A few dressed operators in place of all of T1 and T2: 7 electrons in 6 orbitals of the radical anion of vinylacetylene with its C1–H6 bond stretched to 1.25 Å

C₄H₄⁻, the radical anion of vinylacetylene (SMILES C=CC#C, with its heavy atoms numbered from the left), with its C1–H6 bond stretched from 1.08 to 1.25 Å. Bond lengths in Å: C1–C2 1.40; C2–C3 1.37; C2–H7 1.10. We keep 7 electrons in 6 delocalized ROHF/6-31G orbitals of the doublet, named by their main parts, and freeze the other 22. Filled in the mean field: 1 = σ(C2–H7) − σ(C1–H6), 2 = σ(C2–H7) + σ(C1–H6), 3 = π(C1–C2–C3). Half filled: 4 = p(C1) − p(C2) + sp(C4). Empty: 5 = σ*(C1–H6), 6 = σ*(C2–H7).

H = Σ h_pq E_pq + ½ Σ (pq|rs)(E_pq E_rs − δ_qr E_ps), where E_pq = a_p†a_q + b_p†b_q, and a and b annihilate up and down electrons. Our bounds are for this finite model, defined by these rounded integrals, with h_pq = h_qp, (pq|rs) = (qp|rs) = (rs|pq) and all others zero. Repulsion integrals under 12 were replaced by their mean field. All energies are in millihartree.
h11 = −2557, h22 = −2342, h33 = −2242, h44 = −1802, h55 = −1740, h66 = −1694, h12 = −39, h14 = −2, h15 = 180, h16 = −181, h24 = 2, h25 = −188, h26 = −155, h34 = −90, h46 = 1, h56 = 12
(11|11) = 534, (11|22) = 338, (11|33) = 370, (11|44) = 294, (11|55) = 319, (11|66) = 533, (22|22) = 497, (22|33) = 307, (22|44) = 323, (22|55) = 501, (22|66) = 316, (33|33) = 418, (33|44) = 344, (33|55) = 313, (33|66) = 384, (44|44) = 352, (44|55) = 339, (44|66) = 293, (55|55) = 543, (55|66) = 303, (66|66) = 573
(12|12) = 131, (13|13) = 20, (14|14) = 12, (15|15) = 44, (16|16) = 115, (24|24) = 19, (25|25) = 122, (26|26) = 43, (34|34) = 88, (36|36) = 14, (45|45) = 15, (56|56) = 77
(11|12) = 115, (11|16) = 17, (11|25) = 43, (11|34) = −32, (11|56) = −79, (22|12) = −97, (22|15) = −12, (22|25) = −14, (22|26) = 21, (22|34) = 62, (22|56) = 73, (33|12) = 25, (33|15) = −44, (33|16) = 62, (33|25) = 43, (33|26) = 46, (33|34) = −15, (33|56) = −15, (44|12) = −29, (44|15) = −45, (44|16) = 25, (44|25) = 53, (44|26) = 42, (44|34) = 45, (44|56) = 28, (55|12) = −114, (55|15) = −18, (55|25) = −14, (55|26) = 23, (55|34) = 80, (55|56) = 95, (66|12) = 128, (66|16) = 22, (66|25) = 49, (66|26) = 12, (66|34) = −46, (66|56) = −97
(12|15) = 18, (12|25) = 24, (12|26) = −15, (12|34) = −61, (12|56) = −94, (15|16) = −33, (15|25) = −47, (15|26) = −40, (15|34) = −16, (15|56) = −17, (16|25) = −30, (16|26) = 49, (16|34) = −28, (24|45) = 12, (25|26) = 30, (25|34) = 25, (25|56) = −14, (26|56) = 17, (34|56) = 49

Can we bound the energy E of the lowest doublet to within 0.3 with a few well-chosen sums of cubic operators? The variational 2-RDM (two-electron reduced density matrix) lower bound, or bootstrap, is a semidefinite program. Its unknowns are the one- and two-body moments (expectation values), and it minimizes ⟨H⟩ under conditions that the true state meets. The moments that it finds, the minimizer, need not be those of any state. They can be taken real, and averaged over spin rotations. For an open shell, averaging over rotations makes the program smaller but the bound weaker. We start with the sum rules ⟨N⟩ = 7, ⟨E_pq N⟩ = 7⟨E_pq⟩ and ⟨S²⟩ = ¾, and with ⟨O†O⟩ ≥ 0 for every O that removes two electrons (the P condition), adds two (Q) or moves one (G). The three-index conditions T1 and T2 are large, so we impose them only on a few chosen operators, such as eigenvectors of their matrices at the current minimizer. Each can give a separate inequality, or a row of a small matrix, which covers their combinations too. At each step we try further conditions, shortlist them by their results, and from that list keep the cheapest that meets the target, or else the cheapest that gains at least nine tenths as much as the best.

For orbital 1, say, α1 = a1†a1, β1 = b1†b1, α1′ = 1 − α1, n1 = E11, m1 = 2 − n1, S1 is its spin, and z1 and d1 project on zero and double occupation. A configuration lists the number of electrons in each orbital. The upper bound comes from a trial state, here the lowest doublet eigenvector, at −9109.414. Its main configurations, with their weights rounded down, are 222100 97.6%, 202120 0.80%, 022102 0.38%, 112111 0.21%, 112120 0.21%, 112102 0.15%. Numbers are computed in floating point unless they are called proved. Proved bounds are rounded outwards. Unproved energies and gains can be off by 1 in their last digit, as we round them so that they add up. Working uses the printed numbers, an expectation value given without working uses the unrounded moments, and a 0 may be a small number rounded.

Step 1. P, Q and G give −9112.654, which leaves a gap of 3.240. We show a few of the moments, rounded, in units of 10⁻⁴. We mostly pick ones that differ a lot from the trial state's, or that a test below depends on.
moment | meaning | trial state | minimizer
d5 | σ*(C1–H6) doubly occupied | 111 | 135
z2 | orbital 2 empty | 95 | 125
m2n6 | holes in orbital 2 times electrons in σ*(C2–H7) | 94 | 210
n5n6 | electrons in σ*(C1–H6) times electrons in σ*(C2–H7) | 41 | 178
S1·S4 | spin correlation of orbital 1 and orbital 4 | 0 | 20
E52 | an electron from orbital 2 to σ*(C1–H6) | 20 | −24
E51E43 | electrons from orbital 1 to σ*(C1–H6) and from π(C1–C2–C3) to orbital 4 | 237 | 746
Against the trial state, the minimizer changes the terms of H that move no electrons by +2.22. Among the others, it saves most on moving two electrons from orbital 1 and π(C1–C2–C3) to orbital 4 and σ*(C1–H6) (−1.63), then an electron from orbital 2 to σ*(C1–H6) (−1.51), then two electrons from orbital 1 and π(C1–C2–C3) to orbital 4 and σ*(C2–H7) (−1.40).

Erdahl's T1 condition is ⟨O†O + OO†⟩ ≥ 0 for any sum O of products of three annihilators. The three-body terms cancel. T2 is like T1, but for products of a creator followed by two annihilators.
We count one eigenvector for each spin multiplet, and mark the quartets with a star. T1's lowest eigenvalues are −85, −53, −41, −32, −29, −20, −20*, −18, −14, −13. T2's lowest eigenvalues are −90, −85, −79, −65, −59, −56, −53, −51, −49, −49. The lowest eigenvector of T2 begins 0.58 a2†a4b2 − 0.43 a5†b5a4 + 0.29 b2†b4b2 − 0.28 a2†b4a2 − 0.22 b5†b5b4. These terms carry 73% of its weight, and on their own give ⟨O†O + OO†⟩ = 27, so the small terms are what makes it negative.

To find the numbered tests, we scan thousands of simple three-index inequalities at the minimizer, and pick a few that it breaks, favouring short ones with a large estimated gain.

(1) This tests the amplitude for moving an electron from orbital 1 to orbital 2 with the T2 operators u = b2†a1a2, v = b5†a1a5 and w = b5†a2a5, writing (u,v) for ⟨u†v + vu†⟩.
(u,u) = ⟨α1α2β2′ + α1′α2′β2⟩ = ⟨β2′ + α1′α2′ − α1′β2′ − α2′β2′⟩ = 144 + 31 − 46 − 125 = 4
(v,v) = ⟨α1α5β5′ + α1′α5′β5⟩ = ⟨α5 − α1′α5 + α1′β5 − α5β5⟩ = 151 − 56 + 46 − 135 = 6
(w,w) = ⟨α2α5β5′ + α2′α5′β5⟩ = ⟨α5 − α2′α5 + α2′β5 − α5β5⟩ = 151 − 123 + 133 − 135 = 26
(u,v) = ⟨−a2†b5†b2a5⟩ = 10
(u,w) = ⟨a5†b2†b5a1⟩ = −11
(v,w) = ⟨a2†a1α5 − a2†a1β5⟩ = 36 − 25 = 11
For O = 2u − 2v + w, (O,O) = 4(4) + 4(6) + 26 − 8(10) + 4(−11) − 4(11) = −102, which is impossible. The trial state gives 133.

T2′ extends T2 by letting each of its two squares add its own single annihilators, on any of the same orbitals, to O. Three sets in braces give the orbitals for each of O's three factors.
A condition's cost is its number of Lagrange multipliers: one for an equation or inequality, and r(r + 1)/2 for each spin block with r rows, which makes 2034 for P, Q and G. Its gain is the rise in the bound when we add it and solve again.
To search for good orbitals for a type of condition, we estimate the gains of many choices, solve with up to three of the most promising, and list the best. Other candidates may just take the orbitals of a numbered test. In all we solve with 13 conditions, and list 11.
condition | cost | gain
lowest T1 eigenvector | 1 | 0.499
lowest T2 eigenvector | 1 | 0.399
(1) with any coefficients | 6 | 0.076
8 lowest T1 eigenvectors as separate inequalities | 8 | 0.692
8 lowest T2 eigenvectors as separate inequalities | 8 | 0.863
16 lowest T1 eigenvectors as separate inequalities | 16 | 0.748
8 lowest T1 eigenvectors as one matrix | 29 | 0.743
8 lowest T2 eigenvectors as one matrix | 36 | 0.941
T1 on {4}{1,2,5}{1,2,5} | 51 | 0.379
16 lowest T2 eigenvectors as one matrix | 121 | 1.097
T2′ on the commutators [H, a_p] | 171 | 0.000
We keep the 16 lowest T2 eigenvectors as one matrix, and the gap falls to 2.143.

Step 2.
moment | meaning | trial state | minimizer
d6 | σ*(C2–H7) doubly occupied | 61 | 68
m3n6 | holes in π(C1–C2–C3) times electrons in σ*(C2–H7) | 11 | 49
n5n6 | electrons in σ*(C1–H6) times electrons in σ*(C2–H7) | 41 | 86
S1·S6 | spin correlation of orbital 1 and σ*(C2–H7) | −3 | −7
E52 | an electron from orbital 2 to σ*(C1–H6) | 20 | 0

T1's lowest eigenvalues are −22, −20, −14, −12, −11, −10, −9.1, −8.5, −8.1, −6.9*. T2's lowest eigenvalues are −31, −28, −26, −26, −24, −23, −22, −21, −19, −18. The lowest eigenvector of T2 begins 0.56 a2†a4b2 − 0.33 a2†a4b1 + 0.30 b2†b4b2 − 0.28 a1†a4b2 − 0.27 b2†b4b1. These terms carry 66% of its weight, and on their own give ⟨O†O + OO†⟩ = 896.

(2) This tests the spins and occupations of orbitals 1, 2 and 5 with the T2 operators u = b6†a5a6, v = b1†a1a5 and w = b2†a2a5.
(u,u) = ⟨α5α6β6′ + α5′α6′β6⟩ = ⟨β6 + α5α6 − α5β6 − α6β6⟩ = 86 + 14 − 28 − 68 = 4
(v,v) = ⟨α1β1′α5 + α1′β1α5′⟩ = ⟨α1′ − α1′β1′ − α1′α5 + β1′α5⟩ = 90 − 59 − 40 + 31 = 22
(w,w) = ⟨α2β2′α5 + α2′β2α5′⟩ = ⟨α2′ − α2′β2′ − α2′α5 + β2′α5⟩ = 139 − 106 − 115 + 119 = 37
(u,v) = ⟨a1†b6†b1a6⟩ = 5
(u,w) = ⟨a2†b6†b2a6⟩ = 5
(v,w) = ⟨−a1†b2†b1a2⟩ = −24
For O = 6u − 5v − 4w, (O,O) = 36(4) + 25(22) + 16(37) − 60(5) − 48(5) + 40(−24) = −214, which is impossible. The trial state gives 133. Mixing in 214/347 ≈ 62% of the trial state would repair it, so alone it can close at most that much of the gap.

Eigenvectors halfway to the trial state are taken at the mean of its moments and the minimizer's.
We solve with 11 conditions, and list 10.
condition | cost | gain
lowest T1 eigenvector | 1 | 0.102
lowest T2 eigenvector | 1 | 0.052
(2) alone | 1 | 0.048
8 lowest T1 eigenvectors as separate inequalities | 8 | 0.223
8 lowest T2 eigenvectors as separate inequalities | 8 | 0.259
8 lowest T1 eigenvectors as one matrix | 36 | 0.295
8 lowest T1 eigenvectors halfway to the trial state as one matrix | 36 | 0.516
8 lowest T2 eigenvectors as one matrix | 36 | 0.310
T1 on {4}{1,2,5,6}{1,2,5,6} | 157 | 0.349
8 lowest T2 eigenvectors in one matrix with those kept | 277 | 0.447
We keep the 8 lowest T1 eigenvectors halfway to the trial state as one matrix, and the gap falls to 1.627.

Step 3.
moment | meaning | trial state | minimizer
m1n6 | holes in orbital 1 times electrons in σ*(C2–H7) | 234 | 256
S1·S4 | spin correlation of orbital 1 and orbital 4 | 0 | 37
S2·S4 | spin correlation of orbital 2 and orbital 4 | −4 | −43
E51E43 | electrons from orbital 1 to σ*(C1–H6) and from π(C1–C2–C3) to orbital 4 | 237 | 511
E61E43 | electrons from orbital 1 to σ*(C2–H7) and from π(C1–C2–C3) to orbital 4 | 395 | 532

T1's lowest eigenvalues are −26, −23, −13, −11, −9.6, −9.5*, −8.4, −7.0, −5.8, −5.2. T2's lowest eigenvalues are −37, −34, −31, −26, −23, −20, −19, −19, −18, −17. The lowest eigenvector of T2 begins 0.69 a1†a4b1 + 0.36 b1†b4b1 − 0.33 a1†b4a1 + 0.19 b1†b4b2 + 0.16 a1†a4b2. These terms carry 78% of its weight, and on their own give ⟨O†O + OO†⟩ = −6.

(3) This tests the amplitude for moving two electrons from orbital 2 and σ*(C1–H6) to orbital 1 and σ*(C2–H7) with the T2 operators u = a4†a1a6, v = a4†a2a5 and w = b4†b1a6.
(u,u) = ⟨α1α4′α6 + α1′α4α6′⟩ = ⟨α6 + α1′α4 − α1′α6 − α4α6⟩ = 86 + 36 − 66 − 49 = 7
(v,v) = ⟨α2α4′α5 + α2′α4α5′⟩ = ⟨α5 + α2′α4 − α2′α5 − α4α5⟩ = 147 + 88 − 112 − 73 = 50
(w,w) = ⟨β1β4′α6 + β1′β4α6′⟩ = ⟨α6 + β1′β4 − β1′α6 − β4α6⟩ = 86 + 36 − 62 − 47 = 13
(u,v) = ⟨a1†a6†a5a2⟩ = 23
(u,w) = ⟨a1†b4†b1a4⟩ = −25
(v,w) = 0
For O = 2u − v + w, (O,O) = 4(7) + 50 + 13 − 4(23) + 4(−25) − 2(0) = −101, which is impossible. The trial state gives 74.

We solve with 12 conditions, and list 10.
condition | cost | gain
(3) with any coefficients | 6 | 0.027
8 lowest T1 eigenvectors as separate inequalities | 8 | 0.208
8 lowest T2 eigenvectors as separate inequalities | 8 | 0.197
8 lowest T1 eigenvectors as one matrix | 29 | 0.272
8 lowest T1 eigenvectors halfway to the trial state as one matrix | 29 | 0.392
8 lowest T2 eigenvectors as one matrix | 36 | 0.266
8 lowest T2 eigenvectors halfway to the trial state as one matrix | 36 | 0.438
8 lowest T1 eigenvectors in one matrix with those kept | 121 | 0.392
T1 on {1,2,6}{1,2,6}{1,5,6} | 163 | 0.174
8 lowest T2 eigenvectors in one matrix with those kept | 277 | 0.352
We keep the 8 lowest T2 eigenvectors halfway to the trial state as one matrix, and the gap falls to 1.189.

Step 4. The unit is now 10⁻⁵.
moment | meaning | trial state | minimizer
m1m2 | holes in orbital 1 times holes in orbital 2 | 627 | 1337
m1n5 | holes in orbital 1 times electrons in σ*(C1–H6) | 1164 | 1707
m1n6 | holes in orbital 1 times electrons in σ*(C2–H7) | 2344 | 2616
n5n6 | electrons in σ*(C1–H6) times electrons in σ*(C2–H7) | 410 | 1026
E61E43 | electrons from orbital 1 to σ*(C2–H7) and from π(C1–C2–C3) to orbital 4 | 3952 | 5349
Against the trial state, the minimizer changes the terms of H that move no electrons by +0.71. Among the others, it saves most on moving two electrons from orbital 1 and π(C1–C2–C3) to orbital 4 and σ*(C2–H7) (−0.78), then two electrons from orbital 1 and π(C1–C2–C3) to orbital 4 and σ*(C1–H6) (−0.68), then a pair from orbital 2 to σ*(C1–H6) (−0.45).

T1's lowest eigenvalues are −146, −129, −89, −84, −71, −64, −56*, −52*, −49, −47. T2's lowest eigenvalues are −250, −233, −207, −201, −187, −177, −165, −149, −136, −126. The lowest eigenvector of T2 begins 0.36 a5†b5a4 + 0.23 a4†b5a4 + 0.22 b4†b5b4 + 0.21 a5†b4a4 + 0.21 a4†b6a1. These terms carry 32% of its weight, and on their own give ⟨O†O + OO†⟩ = 5132.

(4) This tests a diagonal element of T1 on orbital 1, σ*(C1–H6) and σ*(C2–H7), with u = a1a5a6.
(u,u) = ⟨α1α5α6 + α1′α5′α6′⟩ = ⟨α1′ − α1′α5 − α1′α6 + α5α6⟩ = 923 − 458 − 670 + 170 = −35, which is impossible. The trial state gives 1.6.

condition | cost | gain
lowest T1 eigenvector | 1 | 0.036
T1 on {1}{5}{6} | 4 | 0.011
8 lowest T1 eigenvectors as separate inequalities | 8 | 0.085
8 lowest T2 eigenvectors as separate inequalities | 8 | 0.106
16 lowest T2 eigenvectors as separate inequalities | 16 | 0.127
8 lowest T1 eigenvectors as one matrix | 24 | 0.119
8 lowest T2 eigenvectors as one matrix | 36 | 0.130
T1 on {6}{1,2}{1,2,5,6} | 61 | 0.049
8 lowest T1 eigenvectors in one matrix with those kept | 108 | 0.204
8 lowest T2 eigenvectors in one matrix with those kept | 497 | 0.240
We keep the 8 lowest T2 eigenvectors in one matrix with those kept, and the gap falls to 0.949.

Step 5.
moment | meaning | trial state | minimizer
m1n5 | holes in orbital 1 times electrons in σ*(C1–H6) | 1164 | 1324
m2n5 | holes in orbital 2 times electrons in σ*(C1–H6) | 4234 | 4459
S2·S4 | spin correlation of orbital 2 and orbital 4 | −41 | −82
S4·S6 | spin correlation of orbital 4 and σ*(C2–H7) | −1 | 68
E52² | a pair from orbital 2 to σ*(C1–H6) | −17901 | −18389

T1's lowest eigenvalues are −67, −53, −47, −44, −33, −31, −30*, −25, −20, −18*. T2's lowest eigenvalues are −110, −104, −96, −89, −83, −75, −70, −66, −61, −59. The lowest eigenvector of T2 begins 0.33 b4†b5b2 + 0.30 b4†b6b2 + 0.25 a4†a5b2 + 0.21 b4†b6b1 − 0.21 b4†b5b1. These terms carry 35% of its weight, and on their own give ⟨O†O + OO†⟩ = 24.

(5) This tests the amplitude for moving an electron from orbital 1 to orbital 2 with the T1 operators u = a2a5b5, v = a1a5b5 and w = a2b5a6.
(u,u) = ⟨α2α5β5 + α2′α5′β5′⟩ = ⟨α2′ − α2′α5 − α2′β5 + α5β5⟩ = 289
(v,v) = ⟨α1α5β5 + α1′α5′β5′⟩ = ⟨α1′ − α1′α5 − α1′β5 + α5β5⟩ = 1414
(w,w) = ⟨α2β5α6 + α2′β5′α6′⟩ = ⟨α2′ − α2′β5 − α2′α6 + β5α6⟩ = 182
(u,v) = ⟨−a2†a1 + a2†a1α5 + a2†a1β5⟩ = 608
(u,w) = ⟨a6†a5α2′ − a6†a5β5⟩ = −13
(v,w) = ⟨−a2†a6†a5a1⟩ = −233
For O = 2u − v − w, (O,O) = 4(289) + 1414 + 182 − 4(608) − 4(−13) + 2(−233) = −94, which is impossible. The trial state gives 41. So alone it can close at most 94/135 ≈ 70% of the gap.

condition | cost | gain
lowest T2 eigenvector | 1 | 0.040
(5) alone | 1 | 0.011
8 lowest T1 eigenvectors as separate inequalities | 8 | 0.046
8 lowest T2 eigenvectors as separate inequalities | 8 | 0.062
8 lowest T1 eigenvectors as one matrix | 29 | 0.090
8 lowest T2 eigenvectors as one matrix | 36 | 0.102
T1 on {5}{1,2}{1,2,5,6} | 61 | 0.024
15 lowest T1 eigenvectors as one matrix | 76 | 0.145
8 lowest T1 eigenvectors in one matrix with those kept | 121 | 0.143
8 lowest T2 eigenvectors in one matrix with those kept | 781 | 0.144
We keep the 15 lowest T1 eigenvectors as one matrix, and the gap falls to 0.804.

Step 6.
moment | meaning | trial state | minimizer
m1m2 | holes in orbital 1 times holes in orbital 2 | 627 | 763
n5n6 | electrons in σ*(C1–H6) times electrons in σ*(C2–H7) | 410 | 593
S1·S6 | spin correlation of orbital 1 and σ*(C2–H7) | −27 | −42
S4·S6 | spin correlation of orbital 4 and σ*(C2–H7) | −1 | 31
E61E43 | electrons from orbital 1 to σ*(C2–H7) and from π(C1–C2–C3) to orbital 4 | 3952 | 4761

T1's lowest eigenvalues are −37, −28, −28, −22, −21, −16, −11, −8.3, −7.5*, −5.3. T2's lowest eigenvalues are −69, −62, −61, −57, −54, −48, −46, −43, −42*, −42. The lowest eigenvector of T2 begins 0.37 a1†b2a2 − 0.27 a1†a2b1 − 0.24 a2†a2b1 − 0.21 b1†b2b1 − 0.21 a1†b1a1. These terms carry 36% of its weight, and on their own give ⟨O†O + OO†⟩ = 4476.

(6) This tests the amplitude for moving an electron from orbital 1 to orbital 2 with the T2 operators u = b1†a1a6, v = b2†a1a6 and w = b1†a2a6.
(u,u) = ⟨α1β1′α6 + α1′β1α6′⟩ = ⟨α1′ − α1′β1′ − α1′α6 + β1′α6⟩ = 906 − 554 − 622 + 594 = 324
(v,v) = ⟨α1β2′α6 + α1′β2α6′⟩ = ⟨α1′ − α1′β2′ − α1′α6 + β2′α6⟩ = 906 − 325 − 622 + 253 = 212
(w,w) = ⟨β1′α2α6 + β1α2′α6′⟩ = ⟨α2′ − β1′α2′ + β1′α6 − α2′α6⟩ = 1333 − 325 + 594 − 285 = 1317
(u,v) = ⟨b2†b1α1′ − b2†b1α6⟩ = −176 − (−212) = 36
(u,w) = ⟨−a2†a1 + a2†a1β1′ + a2†a1α6⟩ = −176 + (−176) + (−238) = −590
(v,w) = ⟨−a2†b2†b1a1⟩ = −317
For O = 10u + 7v + 6w, (O,O) = 100(324) + 49(212) + 36(1317) + 140(36) + 120(−590) + 84(−317) = −2188, which is impossible. The trial state gives 2219.

condition | cost | gain
lowest T2 eigenvector | 1 | 0.041
(6) with any coefficients | 6 | 0.008
8 lowest T1 eigenvectors as separate inequalities | 8 | 0.042
8 lowest T2 eigenvectors as separate inequalities | 8 | 0.091
14 lowest T1 eigenvectors as separate inequalities | 14 | 0.044
8 lowest T1 eigenvectors as one matrix | 36 | 0.064
8 lowest T2 eigenvectors as one matrix | 36 | 0.116
T2 on {1,2,6}†{6}{1,2} | 99 | 0.014
8 lowest T1 eigenvectors in one matrix with those kept | 388 | 0.182
8 lowest T2 eigenvectors in one matrix with those kept | 781 | 0.158
We keep the 8 lowest T1 eigenvectors in one matrix with those kept, and the gap falls to 0.622.

We stop here, at our limit of six steps.

These six additions cost 1154, and fall short of the target. Leaving out each addition in turn would lose 0.000, 0.000, 0.000, 0.085, 0.000 and 0.182. For comparison, P, Q and G would leave 0.668 with all of T1 at a cost of 2695, or 0.045 with all of T2′ at a cost of 30201.

For the member of the multiplet with Sz = S, which S₊ annihilates, instead of the average over rotations, P, Q and G alone would cost 5772 and leave an energy gap of 1.414.

For the conditions that we kept, the Lagrange multipliers write H as a constant plus terms with nonnegative expectation values (a sum-of-squares certificate, too long to print). Rounding them and the trial state, checking in exact arithmetic and rounding the result outwards proves −9110.037 ≤ E ≤ −9109.414.
Evaluating the certificate in the trial state shows where the remaining gap is, rounded so as to add up: 0.004 in P, 0.046 in Q, 0.193 in G, 0.144 in step 4's addition, 0.008 in step 5's addition and 0.227 in step 6's addition. The other conditions have under 0.001 each.